Lowest level of a quantum-well structure with 250 meV barriers

In this cross-section the outer rectangles reach to infinity. The inner columns are 3, 5 and 3 nm wide, and the inner rows, from the top, 3 and 8 nm high.

  1   [2]   3    4    5
  6   [7]  [8]   9   10
[11] [12] [13] [14]  15
 16   17   18  [19]  20

Brackets mark the well material, with V = 0 and effective mass m = 0.067. Elsewhere V = 250 meV and m = 0.092. Bound the lowest level E of −∇·c∇ + V in the plane, where c = (38.1/m) meV·nm², and its binding energy below the continuum of the quantum wells. Where is the coarse lower bound's slack?

Bounds, including those on the binding energy, are rounded outwards (lower ones down, upper ones up). Gaps and binding energies come from the printed bounds.

In meV and nm, c = 568.7 in the well and 414.1 outside. Motion along any one column or row costs at least that line's one-dimensional lowest level ε.

line | well widths | ε ≥
column 1, 6, 11, 16 | 8 nm | 41.9
column 2, 7, 12, 17 | unbounded | 0
column 3, 8, 13, 18 | 11 nm | 26.4
column 4, 9, 14, 19 | unbounded | 0
column 5, 10, 15, 20 | no well | 250
row 1, 2, 3, 4, 5 | 3 nm | 125.4
row 6, 7, 8, 9, 10 | 8 nm | 41.9
row 11, 12, 13, 14, 15 | unbounded | 0
row 16, 17, 18, 19, 20 | 3 nm | 125.4

The outermost lines put the continuum's edge between 41.9496 and 41.9497. With ε as the potential along the other axis, and the smaller c throughout, the adiabatic bound is E ≥ 28.9 by columns and 24.3 by rows. Hard walls around an 8 nm strip give E ≤ 568.7×π²/64 ≤ 87.8, too high to show binding.

Hersch's method gives each shared border its own number p, and adds p∫ψ² over that border to the energy on one side and −p∫ψ² on the other, which changes nothing in total. Each rectangle then separates into intervals with these Robin coefficients at their ends (c∂ψ/∂n + pψ = 0), and E is at least the lowest rectangle's level. The table gives each interval's two coefficients and its ground state, with rounded constants and coordinates measured within the rectangle, and adds up the exact levels, each rounded down.

rectangle | x ends: ground state | y ends: ground state | level ≥
1 | (open, −260): exp(0.628x) | (−138, open): exp(−0.333y) | 250 − 163.3 − 46.0 = 40.7
2 | (260, 120): cos(0.427x − 0.82) | (−190, open): exp(−0.334y) | 103.4 − 63.5 = 39.9
3 | (−120, 172): sinh(0.283(5−x) + 0.83) | (−270, open): exp(−0.652y) | 250 − 33.3 − 176.1 = 40.6
4 | (−172, 226): sinh(0.405(3−x) + 0.95) | (−242, open): exp(−0.584y) | 250 − 67.8 − 141.5 = 40.7
5 | (−226, open): exp(−0.546x) | (−188, open): exp(−0.454y) | 250 − 123.4 − 85.4 = 41.2
6 | (open, −100): exp(0.241x) | (−274, 138): cosh(0.670(3−y) + 0.55) | 250 − 24.2 − 185.8 = 40.0
7 | (100, 12): cos(0.240x − 0.63) | (−82, 190): sin(0.113(3−y) + 0.33) | 32.7 + 7.2 = 39.9
8 | (−12, 234): sin(0.202(5−x) + 0.46) | (−84, 270): sin(0.171(3−y) + 0.35) | 23.2 + 16.5 = 39.7
9 | (−234, 220): cosh(0.566(3−x) + 1.7) | (−182, 242): sinh(0.429(3−y) + 0.94) | 250 − 132.8 − 76.4 = 40.8
10 | (−220, open): exp(−0.531x) | (−194, 188): cosh(0.469(3−y) + 2.0) | 250 − 116.9 − 91.3 = 41.8
11 | (open, −28): exp(0.0492x) | (294, 274): sin(0.269y + 0.48) | −1.4 + 41.1 = 39.7
12 | (28, 10): cos(0.147x − 0.32) | (304, 82): sin(0.220y + 0.39) | 12.3 + 27.5 = 39.8
13 | (−10, 102): cos(0.151x + 0.12) | (276, 84): sin(0.218y + 0.42) | 12.9 + 27.0 = 39.9
14 | (−102, 310): sin(0.133(3−x) + 0.24) | (168, 182): cos(0.231y − 0.91) | 10.0 + 30.4 = 40.4
15 | (−310, open): exp(−0.749x) | (94, 194): sin(0.234(8−y) + 0.46) | 250 − 232.1 + 22.7 = 40.6
16 | (open, −14): exp(0.0338x) | (open, −294): exp(0.710y) | 250 − 0.5 − 208.8 = 40.7
17 | (14, 34): cos(0.192x − 0.17) | (open, −304): exp(0.734y) | 250 + 15.3 − 223.2 = 42.1
18 | (−34, −70): cosh(0.243x − 0.35) | (open, −276): exp(0.666y) | 250 − 24.4 − 184.0 = 41.6
19 | (70, 278): cos(0.397x − 0.30) | (open, −168): exp(0.295y) | 89.4 − 49.7 = 39.7
20 | (−278, open): exp(−0.671x) | (open, −94): exp(0.227y) | 250 − 186.7 − 21.4 = 41.9

Hence E ≥ 39.7, set by rectangles 8, 11 and 19. Subdividing tightens this. Each row below uses the optimal p on its grid for the lower bound, and Rayleigh–Ritz with piecewise biquadratic functions for the upper one. Those end in exponential tails.

parts per inner side | per open side | numbers p | lower | upper | gap/binding | time
1 | 1 | 31 | 39.91 | 43.45 | 309% | 7 ms
2 | 2 | 142 | 40.61 | 41.03 | 37% | 20 ms
4 | 4 | 604 | 40.751 | 40.819 | 5.9% | 60 ms
8 | 8 | 2488 | 40.790 | 40.807 | 1.5% | 0.3 s
16 | 17 | 10676 | 40.8014 | 40.8053 | 0.34% | 2.0 s

It binds by 1.1443 to 1.1483 meV (the table divides by the first), where the adiabatic bound allows 13.1 and the certificate 2.3.

With undivided rectangles, the best p makes all 20 levels equal, and their Lagrange multipliers act as probabilities. On the best trial state the 20 inequalities have a total slack of 40.8053 − 39.91 ≈ 0.90. The shares, uncertified, are:

rectangle | multiplier | trial probability | slack
11 | 49.5% | 52.8% | 14.3%
13 | 19.3% | 18.3% | 5.2%
12 | 15.1% | 14.8% | 12.6%
8 | 3.9% | 3.3% | 2.8%
14 | 3.4% | 3.1% | 4.1%
7 | 3.2% | 2.3% | 7.5%
6 | 1.6% | 1.8% | 37.0%
16 | 1.3% | 1.4% | 0.1%
2 | 0.7% | 0.4% | 1.0%
18 | 0.4% | 0.4% | 3.2%
3 | 0.4% | 0.3% | 3.9%
9 | 0.2% | 0.2% | 2.3%
19 | 0.4% | 0.2% | 1.4%
1 | 0.1% | 0.1% | 4.0%
the other six together | 0.5% | 0.6% | 0.6%